Density-matrix conditions for a seven-site cluster with 12 bonds in the Hubbard model

The seven sites have one orbital each, and the 12 bonds are 1–2–3–4–5, 6–7, 1–3, 1–5, 1–6, 2–4, 2–5, 2–6 and 4–6. The Hamiltonian is H = −t Σ hᵢⱼ + U Σ nᵢ↑nᵢ↓, where hᵢⱼ = Σσ (c†ᵢσ cⱼσ + h.c.) hops along a bond. Here t = 1 and U = 4, so energies are in units of t.

We bound E₀, the lowest energy of this finite lattice model with four electrons and any spin, by minimizing ⟨H⟩ under conditions that every two-electron density matrix obeys. The dual solutions are verified in interval arithmetic.

Bounds are rounded outwards (lower ones down, upper ones up). Gaps, gains and their percentages come from the printed numbers.

The one-electron levels are −3.802, −0.827, 0 (twice), 0.760, 1.304 and 2.565, so four free electrons close a shell below a gap of 0.827. The best determinant found, with Sᶻ = 1, gives E₀ ≤ −7.090 and a Lanczos vector of spin 0 over 441 determinants gives E₀ ≤ −7.490, a correlation energy of 0.400.

Averaged over spin rotations and the four permutations of the sites that preserve H, the one- and two-electron density matrices have 287 distinct entries, which fix ⟨H⟩ and are tied by ⟨Σnᵢ⟩ = 4 and ⟨c†c(Σnᵢ − 4)⟩ = 0. Condition D asks for ⟨A†A⟩ ≥ 0 for every combination A of products cc, which gives blocks of 28 singlet and 21 triplet pairs. Alone, it lets all 6 electron pairs take the ground state of two electrons with the one-body terms divided by 3. That energy is at least −2.2269 for a singlet and −1.5432 for a triplet, so E₀ ≥ 6×(−2.2269) = −13.3614. This puts 3.76 electrons in one orbital.

Q does the same for c†c†, and G for c†c less a constant, with 49 charge and 49 spin operators. T1 and T2 ask for ⟨A†A + AA†⟩ ≥ 0 with A made of ccc or of c†cc, in which three-electron terms cancel; T2 has 343 spin-½ and 147 spin-3/2 operators. Symmetry splits the blocks further.

conditions | largest block | seconds | E₀ ≥ | gap/correlation energy
DQ | 17 | 0.09 | −8.030 | 135%
DG | 27 | 0.2 | −7.666 | 44%
DQG | 27 | 0.2 | −7.636 | 37%
DQG + T1 | 50 | 0.4 | −7.600 | 28%
DQG + T2 terms within a bond | 41 | 0.3 | −7.636 | 37%
DQG + T2 terms on any two sites | 71 | 0.3 | −7.628 | 35%
DQG + T1 + T2 | 155 | 2.5 | −7.518 | 7.0%

The optima found violate the missing conditions by these lowest eigenvalues, for A with a unit vector of coefficients over distinct products of spin orbitals.

optimum | Q (singlet, triplet) | G (charge, spin) | T1 (spin ½, 3/2) | T2 (spin ½, 3/2)
D | −0.92, −0.92 | −0.25, −3.8 | −0.95, −0.95 | −3.8, −3.8
DQ | imposed | −0.062, −0.14 | −0.042, −0.030 | −0.16, −0.17
DG | −0.033, ≥ 0 | imposed | −0.058, −0.0037 | −0.062, −0.014
DQG | imposed | imposed | −0.027, −0.00047 | −0.031, −0.016
DQG + T1 | imposed | imposed | imposed | −0.017, −0.014

A most violated T2 operator at the DQG optimum has 1%, 69% and 30% of its weight on one, two and three sites. Of the 0.118 that T1 and T2 gain together, T1 alone brings 31% and T2 within bonds 0%. Taking one block out of DQG lowers its unrounded bound by 0.984 for D's singlets, 0.250 for G's spin block, 0.036 for G's charge block, 0.031 for Q's singlets and 0.012 for D's triplets, and by under 0.001 for Q's triplets. Some of the uncertified optimal moments compare with the symmetry-averaged trial state's as follows.

moment | DQ | DQG | all five | trial state
⟨n₁⟩ | 0.465 | 0.398 | 0.401 | 0.372
⟨n₂⟩ | 0.528 | 0.496 | 0.497 | 0.492
⟨n₃⟩ | 0.524 | 0.569 | 0.508 | 0.463
⟨n₆⟩ | 0.765 | 0.765 | 0.832 | 0.916
⟨n₇⟩ | 0.728 | 0.803 | 0.852 | 0.921
⟨n₁↑n₁↓⟩ | 0.003 | 0.012 | 0.016 | 0.017
⟨n₂↑n₂↓⟩ | 0.007 | 0.029 | 0.034 | 0.036
⟨n₃↑n₃↓⟩ | 0.002 | 0.014 | 0.017 | 0.017
⟨n₆↑n₆↓⟩ | 0.041 | 0.053 | 0.077 | 0.097
⟨n₇↑n₇↓⟩ | 0.028 | 0.028 | 0.044 | 0.057
⟨h₁₂⟩ | 0.813 | 0.828 | 0.832 | 0.834
⟨h₁₃⟩ | 0.621 | 0.621 | 0.625 | 0.638
⟨h₁₆⟩ | 0.505 | 0.513 | 0.504 | 0.486
⟨h₂₃⟩ | 0.718 | 0.712 | 0.727 | 0.738
⟨h₂₆⟩ | 0.586 | 0.576 | 0.567 | 0.546
⟨S₁·S₂⟩ | −0.137 | −0.082 | −0.081 | −0.079
⟨S₁·S₃⟩ | −0.055 | −0.052 | −0.048 | −0.043
⟨S₁·S₆⟩ | −0.039 | −0.040 | −0.035 | −0.030
⟨S₂·S₃⟩ | −0.102 | −0.073 | −0.067 | −0.063
natural occupation 1 | 1.940 | 1.934 | 1.944 | 1.946
natural occupation 2 | 1.480 | 1.417 | 1.561 | 1.736
natural occupation 3 | 0.237 | 0.375 | 0.196 | 0.235
natural occupation 4 | 0.200 | 0.173 | 0.195 | 0.051

As U varies, the first three rungs give these lower bounds.

U | best determinant | trial spin | E₀ ≤ | DQ | DG | DQG | last gap/correlation energy
−4 | −12.730 | 0 | −13.269 | −26.524 | −13.389 | −13.347 | 14%
1 | −8.5660 | 0 | −8.6368 | −8.715 | −8.6439 | −8.6415 | 6.6%
2 | −7.884 | 0 | −8.153 | −8.372 | −8.185 | −8.177 | 8.9%
4 | −7.090 | 0 | −7.490 | −8.030 | −7.666 | −7.636 | 37%
8 | −6.041 | 1 | −6.865 | −7.871 | −7.288 | −7.260 | 48%
16 | −5.020 | 1 | −6.409 | −7.788 | −7.014 | −6.978 | 41%